One proton and four neutrons in the 0h11/2 shell with a Gaussian force: bounds on the lowest I = 3/2, T = 3/2 level

One proton and four neutrons occupy one j = 11/2 orbit, a finite basis of 24 states. In MeV,
H = −2 n₀ − 1.07 n₁ − 0.58 n₂ − 0.5 n₃ − 0.31 n₄ − 0.38 n₅ − 0.21 n₆ − 0.38 n₇ − 0.15 n₈ − 0.5 n₉ − 0.1 n₁₀ − 1.11 n₁₁,
where n_J counts the pairs of angular momentum J = 0, …, 11 (isospin 1 for even J, 0 for odd). The pair energies come, scaled and rounded, from an attraction ∝ exp(−r²/μ²) that acts only in even partial waves, with μ = 0.5 in units of the oscillator length. Bound E, the lowest of the ten levels with total spin I = 3/2 and isospin T = 3/2.

Bounds are rounded outwards (lower ones down, upper ones up), and the certificate's collected terms down. Gaps and percentages come from the printed numbers.

⟨H⟩ depends only on the mean n_J ≥ 0, so minimizing it under any conditions that every state obeys bounds E from below. There are 5·4/2 = 10 pairs, so E ≥ 10·(−2) = −20. Written as a sum over pairs, T² fixes Y = n₀ + n₂ + n₄ + n₆ + n₈ + n₁₀ at T(T + 1)/2 + 3·5·3/8 = 15/2. Likewise I² fixes X = 2 n₁ + 6 n₂ + 12 n₃ + 20 n₄ + 30 n₅ + 42 n₆ + 56 n₇ + 72 n₈ + 90 n₉ + 110 n₁₀ + 132 n₁₁ at I(I + 1) + 5·3·j(j + 1) = 15/4 + 2145/4 = 540. These sum rules give −14.148, at n₀ = 123/22, n₁₀ = 21/11 and n₁₁ = 5/2.

The square of the rank-k multipole operator (k = 2, …, 11) can't be negative. Recoupled into pairs, it is G_k = 5 + 2 Σ R_k(J) n_J ≥ 0, with R_k(J) = −12(−1)^J{11/2 11/2 J; 11/2 11/2 k} (a 6j symbol). The isovector one (k ≥ 1) is G′_k = 15 + 2 (Σ_(J even) − 3 Σ_(J odd)) R_k(J) n_J ≥ 0. The SO(5) quasi-spin Casimir gives n₀ = [(5 − v)(25 − v)/4 + t(t + 1) − 15/4]/12 at seniority v and reduced isospin t. State counting allows (v, t) = (3, 3/2), (3, 1/2) and (5, 3/2), with n₀ = 11/12, 2/3 and 0, so n₀ ≤ 11/12.

Of these 22 inequalities the minimum violates eight. Each step imposes the violated one that raises the bound most. Only the closest runners-up are named, and bounds come from the unrounded minima.
1. Imposing n₀ ≤ 11/12 gives E ≥ −7.640, at n₀ = 11/12, n₂ ≈ 4.94, n₁₀ ≈ 1.64 and n₁₁ = 5/2. In its place, G₁₁ (which was −6.2) would give −10.665, G₅ (which was −7.1) would give −10.827 and G₉ (which was −6.2) would give −11.125.
2. G₁₁ = 5 − (1352078 n₀ − 1144066 n₁ + 817190 n₂ − 490314 n₃ + 245157 n₄ − 100947 n₅ + 33649 n₆ − 8855 n₇ + 1771 n₈ − 253 n₉ + 23 n₁₀ − n₁₁)/676039 is −2.8 there. Imposing G₁₁ ≥ 0 gives E ≥ −7.079, at n₀ = 11/12, n₁ ≈ 0.877, n₂ ≈ 3.85, n₁₀ ≈ 2.74 and n₁₁ ≈ 1.62. In its place, G′₁ (which was −6.8) would give −7.340 and G₃ (which was −1.7) would give −7.459.
3. G₃ = 5 − (6006 n₀ + 4998 n₁ + 3198 n₂ + 1006 n₃ − 1058 n₄ − 2450 n₅ − 2730 n₆ − 1722 n₇ + 294 n₈ + 2358 n₉ + 2574 n₁₀ − 2178 n₁₁)/3003 is −3.6 there. Imposing G₃ ≥ 0 gives E ≥ −6.996, at n₀ = 11/12, n₁ ≈ 0.534, n₂ ≈ 3.31, n₆ ≈ 1.49, n₁₀ ≈ 1.79 and n₁₁ ≈ 1.97.
Now all 22 hold. For a certificate, subtract the conditions with rounded multipliers, collect terms, and give all 10 pairs the lowest coefficient:
H ≥ H − 1.215 (11/12 − n₀) − 0.2153 G₁₁ − 0.02333 G₃ − 1.092 (Y − 15/2) − 0.002066 (X − 540)
≥ 6.99874 − 1.39974 n₀ − 1.39966 n₁ − 1.39930 n₂ − 0.67313 n₃ − 1.37347 n₄ − 0.49317 n₅ − 1.39927 n₆ − 0.51190 n₇ − 1.38791 n₈ − 0.66771 n₉ − 1.39926 n₁₀ − 1.39964 n₁₁
≥ 6.99874 − 10·1.39974 ≥ −6.999. The unrounded certificate, which isn't printed, proves the stronger −6.996.
Leaving out one group at a time, the linear program falls to −8.545 without seniority and to −7.340 without the odd-rank G_k, and can spare the G′_k or the even-rank G_k.

Trial states in this sector bound E from above. One of greatest G₂, with n_J ≈ 0.35, 0.27, 1.09, 0.46, 1.34, 0.41, 2.19, 0.27, 0.93, 0.12, 1.60, 0.96, gives E ≤ −4.419. The best I = 3/2, T = 3/2 vector in 328 determinants (70 ms), with n_J ≈ 0.88, 0.02, 0.43, 0.54, 1.14, 0.36, 2.69, 0.54, 1.00, 0.13, 1.36, 0.91, gives E ≤ −4.916. The best vector's excess of 2.083 MeV over −6.999 comes from the certificate's terms (multiplier times value in the unrounded state), led by 0.2153·2.67 for G₁₁ (28%), 0.88784·0.535 for n₇ (23%), 0.72661·0.539 for n₃ (19%), 0.90657·0.359 for n₅ (16%) and 0.02333·5.32 for G₃ (6%).

For O of the form a†a†a† (T1) or a†a†a (T2), the three-body terms of O†O + OO† ≥ 0 cancel, which leaves 61 matrix conditions on the n_J, of size ≤ 12. Step 3 violates twelve, above all T2 at rank 5/2 and isospin 1/2. That one implies −53 n₀ − 36 n₁ − 17 n₂ + 36 n₃ + 80 n₄ + 40 n₅ + 16 n₆ + 17 n₇ + 32 n₈ + 25 n₉ − 20 n₁₀ + 37 n₁₁ ≥ 0, where step 3 has −63, and this cut alone gives −6.976. With all 61, a minimum (uncertified) has n_J ≈ 0.92, 0.76, 2.29, 0.00, 0.98, 0.00, 1.00, 0.00, 0.56, 0.00, 1.76, 1.74.
conditions | E ≥ | gap | time
sum rules | −14.148 | 596% | <1 ms
linear program | −6.996 | 134% | 3 ms
+ T1 | −6.996 | 134% | 40 ms
+ T2 | −6.677 | 114% | 0.1 s
Gaps to the upper bound are shares of the 1.549 MeV of binding below −3.367, the mean energy of all T = 3/2 states. So −6.677 ≤ E ≤ −4.916 MeV, with the lower bound from the T2 row, whose own certificate isn't printed.

Nearby spins have these numbers of levels, two lower bounds and upper bound.
I | levels | linear program | + T1, T2 | E ≤
1/2 | 5 | −6.698 | −6.351 | −4.491
3/2 | 10 | −6.996 | −6.677 | −4.916
5/2 | 14 | −6.986 | −6.665 | −4.938
7/2 | 18 | −6.971 | −6.648 | −5.091
9/2 | 21 | −6.952 | −6.626 | −5.070
11/2 | 23 | −7.927 | −7.635 | −6.537
13/2 | 24 | −6.903 | −6.567 | −5.270
15/2 | 24 | −6.872 | −6.529 | −5.270
The lowest T = 3/2 level lies at or below −6.537. Run on all 22 possible spins, listed or not, the linear program leaves I ≤ 23/2 for it, the least bound among the rest being −6.528 at I = 27/2. Adding T1 and T2 leaves 3/2 ≤ I ≤ 13/2, the least bound among the rest being −6.529 at I = 15/2.